Temple and Schur bounds for Fe₃ as a sulfide-bridged triangle

All 3 sites are Fe³⁺ (s = 5/2). H = Σ J Sᵢ·Sⱼ over 3 bonds (model values, cm⁻¹):
J = 350 on 1–2
J = 300 on 2–3
J = 250 on 1–3
Bound E(S), the lowest energy of total spin S, and find the ground state's spin.

Bounds are rounded outwards (lower ones down, upper ones up), and the squared elements w and the terms of Schur's sum are rounded up. Errors and differences come from the printed numbers.

With S(…) summing spins, H is H₀ = 250 S₁·S₃ + 300 S(1,3)·S₂ plus V = 50 S₁·S₂. If S(1,3) has spin a, H₀ has Kambe's levels ε = −25 a(a+1) + 150 S(S+1) − 3500. Also 50 S₁·S₂ ≥ −50×(5/2)×(5/2 + 1) = −437.5.

By Weyl, a sector's nth level is at least its nth ε − 437.5; ρ is this bound for n = 2. Its first Kambe state has ⟨H⟩ = η ≥ E, where each bond of V adds J × projection factors × the dot product of the groups it joins. V's squared elements w to other states follow from 6j symbols, and only nonzero ones are listed. Temple gives E ≥ η − Σw/(ρ − η) if η < ρ. The Schur complement gives E ≥ L if L < ρ and Σ w/(ε − 437.5 − L) ≤ η − L.

S = 3/2, 4 multiplets: a = 4 at ε = −3437.5, 3 at −3237.5, 2 at −3087.5, 1 at −2987.5.
  η = −3437.5 + 50×(1/2)×(−25/2) = −3750, and ρ = −3675.
  To a = 3 at −3237.5: w = 50²×75/28 < 6697
  Temple: E ≥ −3750 − 6697/75 ≥ −3839.3.
  Schur: L = −3802.6 works, as 6697/127.6 ≤ 52.49 ≤ 52.6.

S = 1/2, 2 multiplets: a = 3 at ε = −3687.5, 2 at −3537.5.
  η = −3687.5 + 50×(1/2)×(−10) = −3937.5, and ρ = −3975.
  To a = 2 at −3537.5: w = 50²×27/16 < 4219
  Temple fails, as η ≥ ρ.
  Schur: L = −4023.9 works, as 4219/48.9 ≤ 86.28 ≤ 86.4.

Diagonalization certifies −3772.86 ≤ E(3/2) ≤ −3772.85. Errors from that upper end, relative to η − E ≈ −3750 + 3772.85 = 22.85, with Schur and Ritz keeping the lowest Kambe states exactly:
  Weyl: ≥ −3875 (447%)
  Temple: ≥ −3839.3 (291%)
  1 state: ≥ −3802.6 (130%), ≤ −3750 (100%)
  2 states: ≥ −3775.4 (11%), ≤ −3770.8 (9.0%)
  3 states: ≥ −3772.99 (0.61%), ≤ −3772.73 (0.53%)
Second-order perturbation theory, −3750 − 6697/200 ≈ −3783.5, is too low by 47% of η − E.

For other spins Weyl gives E(5/2) ≥ −3375 from a = 5, E(7/2) ≥ −2325 from a = 5, E(9/2) ≥ −975 from a = 5, and no less for the rest. So S = 1/2 is lowest, by between −3772.86 + 3937.5 = 164.64 and −3772.85 + 4023.9 = 251.05 cm⁻¹.